Slowest relaxation of a stirred mixture of 4 species

N particles react by
2A ⇌ 2B, k = 1 forward, 1 back
A + B ⇌ 2B, k = 1 forward, 1 back
A + C ⇌ B + C, k = 1 forward, 1 back
A + D ⇌ B + C, k = 3 forward, 1 back
2C ⇌ C + D, k = 1 forward, 3 back
C + D ⇌ 2D, k = 1 forward, 3 back
at rates k·nn′/N, or k·n(n − 1)/N for like reactants. Bound the master equation's least nonzero decay rate Δ, over all compositions, as N → ∞.

All bounds are rounded outwards (lower ones down, upper ones up). The percentage width comes from the printed bounds.

Write dp/dt = −Hp/N. Detailed balance holds at A:B:C:D = 1:1:3:1, so H is similar to a sum of positive terms hᵢⱼ, one for each pair of particles. It conserves n(C) + n(D). Two particles: H = [[2,0,−2], [0,1,−2], [−2,−1,4]] on AA,AB,BB; H = [[1,0,−1], [0,3,−1], [−1,−3,2]] on AC,AD,BC; H = [[2,−3,0], [−2,4,−6], [0,−1,6]] on CC,CD,DD; and H = 0 on any other pair. So a pair term has norm 8.

Upper bounds. The fractions obey a′ = −2a² − ab − ac − 3ad + 3b² + 2bc, b′ = 2a² + ab + ac + 3ad − 3b² − 2bc, c′ = 3ad − bc − c² + 2cd + 3d², d′ = −3ad + bc + c² − 2cd − 3d². Near an equilibrium, linear observables are eigenfunctions up to an error of order 1/√N, so each nonzero eigenvalue x of the linearized dynamics is at least Δ. Among the species present, its matrix is minus the Jacobian. For absent species it is instead minus the rate matrix of one such particle in that background, which counts as lost when a reaction leaves two of them. A search for equilibria with low x gave these examples. By composition A:B:C:D,
1:1:0:0 has [[5,−5,0,0], [−5,5,0,0], [0,0,1,−3], [0,0,−1,3]]/2, x²(x − 2)(x − 5) = 0, so Δ ≤ 2.
0:0:3:1 has [[3,−3,0,0], [−3,3,0,0], [0,0,2,−6], [0,0,−2,6]]/2, x²(x − 3)(x − 4) = 0, so Δ ≤ 3.
6:6:3:1 has [[36,−36,−6,18], [−36,36,6,−18], [−3,3,10,−30], [3,−3,−10,30]]/16, x²(4x − 9)(4x − 19) = 0, so Δ ≤ 9/4.
1:1:3:1 has [[11,−11,−1,3], [−11,11,1,−3], [−3,3,5,−15], [3,−3,−5,15]]/6, x²(3x − 8)(3x − 13) = 0, so Δ ≤ 8/3.
1:1:6:2 has [[17,−17,−1,3], [−17,17,1,−3], [−6,6,9,−27], [6,−6,−9,27]]/10, x²(5x − 14)(5x − 21) = 0, so Δ ≤ 14/5.

Lower bounds. H² sums products of pair terms that coincide (≥ 0), share one particle (T) or are disjoint (R ≥ 0). If T + tR ≥ κH for n particles and some fixed t, averaging over the n-subsets of N particles gives T + tR(n − 3)/(N − 3) ≥ κH(N − 2)/(n − 2). For large N the left side is at most H², so Δ ≥ κ/(n − 2). For n = 3, κ is the least generalized eigenvalue away from the zero mode. On the classes of connected states on which H acts:
AAA,AAB,ABB,BBB: H = [[6,0,−2,0], [0,4,−2,−6], [−6,−2,6,−6], [0,−2,−2,12]], T = [[24,0,−12,12], [0,18,−2,−48], [−36,−2,36,−66], [12,−16,−22,102]], 3κ³ − 48κ² + 225κ − 320 = 0, κ = 2.818
AAC,AAD,ABC,ABD,BBC,BBD: H = [[4,0,−1,0,−2,0], [0,8,−1,0,0,−2], [−2,−6,4,0,−4,0], [0,0,0,4,−2,−2], [−2,0,−2,−3,8,0], [0,−2,0,−1,0,4]], T = [[10,0,−3,6,−8,0], [0,42,−7,0,4,−12], [−6,−42,19,9,−28,12], [4,0,3,9,−14,−6], [−8,12,−14,−21,44,6], [0,−12,2,−3,2,0]], 42κ⁵ − 531κ⁴ + 1754κ³ + 694κ² − 8220κ + 4077 = 0, κ = −1.981
ACC,ACD,ADD,BCC,BCD,BDD: H = [[4,−3,0,−2,0,0], [−2,8,−6,−2,−1,0], [0,−1,12,0,−1,0], [−2,−3,0,6,−3,0], [0,−1,−6,−2,6,−6], [0,0,0,0,−1,6]], T = [[12,−15,0,−8,9,0], [−10,41,−60,−12,1,6], [0,−10,90,4,−12,6], [−8,−18,36,26,−15,0], [6,1,−72,−10,19,−12], [0,1,6,0,−2,0]], 33κ⁵ − 553κ⁴ + 2929κ³ − 5018κ² − 188κ + 1625 = 0, κ = −0.5085
CCC,CCD,CDD,DDD: H = [[6,−6,0,0], [−6,10,−12,0], [0,−4,14,−18], [0,0,−2,18]], T = [[42,−60,54,0], [−60,118,−192,162], [18,−64,182,−396], [0,6,−44,234]], (κ − 4)(κ − 10)(κ − 16) = 0, κ = 4
That proves nothing.
For n = 4, t = 1, κ is the least generalized eigenvalue away from the zero mode. On the classes of connected states on which H acts:
AAAA,AAAB,AABB,ABBB,BBBB: H = [[12,0,−2,0,0], [0,9,−2,−6,0], [−12,−3,10,−6,−12], [0,−6,−4,15,−12], [0,0,−2,−3,24]], T + R = [[120,0,−32,12,24], [0,90,−12,−96,96], [−192,−18,136,−72,−264], [48,−96,−48,246,−360], [24,24,−44,−90,504]], 19κ⁴ − 1010κ³ + 18792κ² − 145512κ + 399056 = 0, κ = 7.104
the 8 states connected to AAAC: κ = 0.4590
the 9 states connected to AACC: κ = 1.543
the 8 states connected to ACCC: κ = 2.773
CCCC,CCCD,CCDD,CDDD,DDDD: H = [[12,−9,0,0,0], [−12,18,−18,0,0], [0,−9,24,−27,0], [0,0,−6,30,−36], [0,0,0,−3,36]], T + R = [[192,−216,144,0,0], [−288,480,−624,432,0], [96,−312,736,−1224,864], [0,48,−272,960,−2016], [0,0,16,−168,1152]], (κ − 8)(3κ − 56)(3κ − 88)(κ − 40) = 0, κ = 8
So Δ ≥ 0.229.

Lower bounds on Δ as n grows. Knabe's version uses only the n-particle gap ε and the pair term's norm, and the other columns are κ/(n − 2):
n | largest matrix | gap ε of H ≥ | Knabe (ε − 8)/(n − 2) | t = 0 | t = 1 | t = 100 | seconds
3 | 6 | 2.535 | none | fails (≈ −2.0) | fails (≈ −2.0) | fails (≈ −2.0) | 0.03
4 | 9 | 4.633 | none | fails (≈ −0.15) | 0.229 | 0.661 | 0.05
5 | 12 | 6.677 | none | 0.671 | 0.851 | 1.16 | 0.07
7 | 20 | 10.71 | 0.542 | 1.18 | 1.32 | 1.49 | 0.09
10 | 36 | 16.74 | 1.0925 | 1.48 | 1.58 | 1.68 | 0.1
15 | 72 | 26.76 | 1.44 | 1.68 | 1.74 | 1.80 | 0.3
25 | 182 | 46.78 | 1.68 | 1.82 | 1.85 | 1.89 | 2

So 1.89 ≤ Δ ≤ 2, a width of 5.5% of the upper bound. A worst state (uncertified) at n = 25, t = 100 has mean composition 48:48:1:3%, against 50:50:0:0% for the best equilibrium above.